Ising model on the edge-decorated honeycomb lattice, with J₁, J₂, J₃ and J₅

The infinite edge-decorated honeycomb lattice has sites (2,0), (0,2) of type A and (3,0), (1,1), (0,3) of type B, repeated with periods (2,2) and (−2,4), with metric R² = x² + xy + y². Each site has a spin σ = ±1, and H = Σ J σᵢσⱼ, counting each pair once, with couplings labelled by symmetry class.

class | R² | example | pairs per site
1 | 1 | (2,0) to (1,1), A–B | 6/5
2 | 3 | (3,0) to (1,1), B–B | 6/5
3 | 4 | (2,0) to (0,2), A–A | 3/5
5 | 9 | (3,0) to (0,3), B–B | 6/5

Bound the ground-state energy per site, E₀, for (J₁, J₂, J₃, J₅) = (4, 2, 1, 1), (−10, 6, 3, 3), (8, 4, 5, −7) and (4, 4, −1, −1).

With spatial averages C = ⟨σᵢσⱼ⟩, the energy per site is E = (6/5)J₁C₁ + (6/5)J₂C₂ + (3/5)J₃C₃ + (6/5)J₅C₅. An inequality that holds in every state of a small cluster can be averaged over all the cluster's symmetry images. That makes it a linear constraint on these moments in any configuration, periodic or not. Below, a, b, c, … are the values on a cluster's sites, in order, and brackets give the classes of their pairs. Each step adds a constraint that the last optimum violates, and minimizes E again. The steps were picked from a wider search, with the final certificate known.

For (4, 2, 1, 1), E = (24/5)C₁ + (12/5)C₂ + (3/5)C₃ + (6/5)C₅. Term by term, E ≥ −9 at the moments (C₁, C₂, C₃, C₅) = (−1, −1, −1, −1).
On the triangle a (2,0), b (3,0), c (1,1) [ab, ac in class 1; bc in 2], ⟨(a+b+c)²⟩ = 3 + 4C₁ + 2C₂ ≥ 1, as the sum is odd, so L₁ = 1 + 2C₁ + C₂ ≥ 0. It was −2 at the last optimum; now linear programming gives E ≥ −21/5 at (−1, 1, −1, −1).
On the equilateral triangle a (1,−2), b (−2,1), c (1,1) [all pairs in class 5], (a+b+c)² ≥ 1 gives L₂ = 1 + 3C₅ ≥ 0. It was −2; now E ≥ −17/5 at (−1, 1, −1, −1/3).
On (2,0), (1,1), (0,2) [ab, bc in 1; ac in 3], (a+b+c)² ≥ 1 gives L₃ = 1 + 2C₁ + C₃ ≥ 0. It was −2, but (0, −1, −1, −1/3) still reaches −17/5.
On (2,−1), (3,0), (1,1) [all pairs in class 2], (a+b+c)² ≥ 1 gives L₄ = 1 + 3C₂ ≥ 0. It was −2; now E ≥ −3 at (−1/3, −1/3, −1/3, −1/3).
The certificate is E + 3 = (9/5)L₁ + (2/5)L₂ + (3/5)L₃ + (1/5)L₄, in which no term is negative. From above, a search of periodic cells suggests σ = −1 only at (2,0), (4,1), (0,2), (0,3), (1,7), with periods (2,2), (6,−6) (10-site cell). Per cell 8 of 12, 8 of 12, 4 of 6 and 8 of 12 pairs are antiparallel, which matches the optimum, so E₀ = −3.
Relative to the ordering energy (a uniformly random configuration’s energy minus this one’s), 3, the gap went 200%, 40%, 13%, 13%, 0, and dropping one constraint reopens it to 80% (L₁), 27% (L₂), 13% (L₃) or 13% (L₄). For general couplings the multipliers are (3J₁ − 3J₃)/5 on L₁, 2J₅/5 on L₂, 3J₃/5 on L₃ and (2J₂ + J₃ − J₁)/5 on L₄. Varying J₂ alone, the proof holds for J₂ ≥ 3/2. Below 3/2 the structure is beaten by σ = −1 only where x − y ≡ 0, 3, 8, 10 mod 12 (10-site cell), with moments (−2/3, 1/3, 1/3, −1/3).

For (−10, 6, 3, 3), E = −12C₁ + (36/5)C₂ + (9/5)C₃ + (18/5)C₅. With L₁ to L₄, E ≥ −87/5 at (1, −1/3, −1, −1/3).
On the sites of L₁, (b+c−a)² ≥ 1 gives L₅ = 1 − 2C₁ + C₂ ≥ 0. It was −4/3; now E ≥ −47/5 at (1/3, −1/3, −1, −1/3).
On the sites of L₃, (a−b+c)² ≥ 1 gives L₆ = 1 − 2C₁ + C₃ ≥ 0. It was −2/3; now E ≥ −41/5 at (1/3, −1/3, −1/3, −1/3).
The certificate is E + 41/5 = (6/5)L₂ + L₄ + (21/5)L₅ + (9/5)L₆. Take σ = −1 only at (2,0), (3,0), (1,1), (0,2), (1,4), with periods (2,2), (6,−6) (10-site cell). Per cell 4 of 12, 8 of 12, 4 of 6 and 8 of 12 pairs are antiparallel, which matches the optimum, so E₀ = −41/5.
Relative to the ordering energy, 41/5, the gap went 112%, 15%, 0, and dropping one constraint reopens it to 29% (L₂), 24% (L₄), 68% (L₅) or 15% (L₆). As C₁ = 1/3 + (1/6)L₄ − (1/2)L₅, any configuration within ε of E₀ has 1/3 − (5/42)ε ≤ C₁ ≤ 1/3 + (1/6)ε.

For (8, 4, 5, −7), E = (48/5)C₁ + (24/5)C₂ + 3C₃ − (42/5)C₅. With L₁ to L₆, E ≥ −71/5 at (−1/3, −1/3, −1/3, 1).
On (2,0), (3,0), (0,3) [ab in 1; ac in a further class 4, with R² = 7; bc in 5], (a+b−c)² ≥ 1 gives 1 + C₁ − C₅ − C₄ ≥ 0. On a (2,−1), b (2,0), c (3,0), d (1,1), e (0,2) [ab, bc, bd, de in 1; ac, ad, cd in 2; be in 3; ae, ce in 4], ⟨(a+b+c+d+e)²⟩ = 5 + 8C₁ + 6C₂ + 2C₃ + 4C₄ ≥ 1, so 2 + 4C₁ + 3C₂ + C₃ + 2C₄ ≥ 0. Adding these two with weights 2 and 1 cancels C₄ and leaves L₇ = 4 + 6C₁ + 3C₂ + C₃ − 2C₅ ≥ 0. It was −4/3; now E ≥ −13 at (0, −1/3, −1, 1).
The certificate is E + 13 = (21/10)L₃ + (7/10)L₄ + (9/10)L₇ + (33/5)(1 − C₅). Take σ = −1 only at (2,0), (1,1), (4,1), (4,2), (0,4), (1,4), with periods (6,0), (0,6) (15-site cell). Per cell 9 of 18, 12 of 18, 9 of 9 and 0 of 18 pairs are antiparallel, which matches the optimum, so E₀ = −13.
Relative to the ordering energy, 13, the gap went 9.2%, 0, and dropping one constraint reopens it to 9.2% (L₇). Dropping just L₃ or L₄ costs nothing. For general couplings the multipliers are (9J₃ − 3J₁)/10 on L₃, (4J₂ + 3J₃ − 3J₁)/10 on L₄, (3J₁ − 3J₃)/10 on L₇ and (3J₃ − 3J₁ − 6J₅)/5 on (1 − C₅). Varying J₅ alone, the proof holds for J₅ ≤ −3/2.

For (4, 4, −1, −1), E = (24/5)C₁ + (24/5)C₂ − (3/5)C₃ − (6/5)C₅. With L₁ to L₇, E ≥ −5 at (−1/3, −1/3, 1, 1).
The certificate is E + 5 = (12/5)L₁ + (4/5)L₄ + (3/5)(1 − C₃) + (6/5)(1 − C₅). Take σ = +1 only at (3,0), (1,1), (4,1), (0,3), (3,3), (1,4), with periods (6,0), (0,6) (15-site cell). Per cell 12 of 18, 12 of 18, 0 of 9 and 0 of 18 pairs are antiparallel, which matches the optimum, so E₀ = −5.
Relative to the ordering energy, 5, dropping one constraint reopens the gap to 11% (L₁) or 32% (L₄). The simpler choice of σ = +1 only where y ≡ 1 mod 2 (5-site cell) has moments (−1/3, −1/3, 1, −1/3), so the certificate's nonzero term is 1 − C₅ = 4/3, and it lies (6/5)·(4/3) = 8/5 above the lower bound.

The searches whose results were kept took 0.4 s.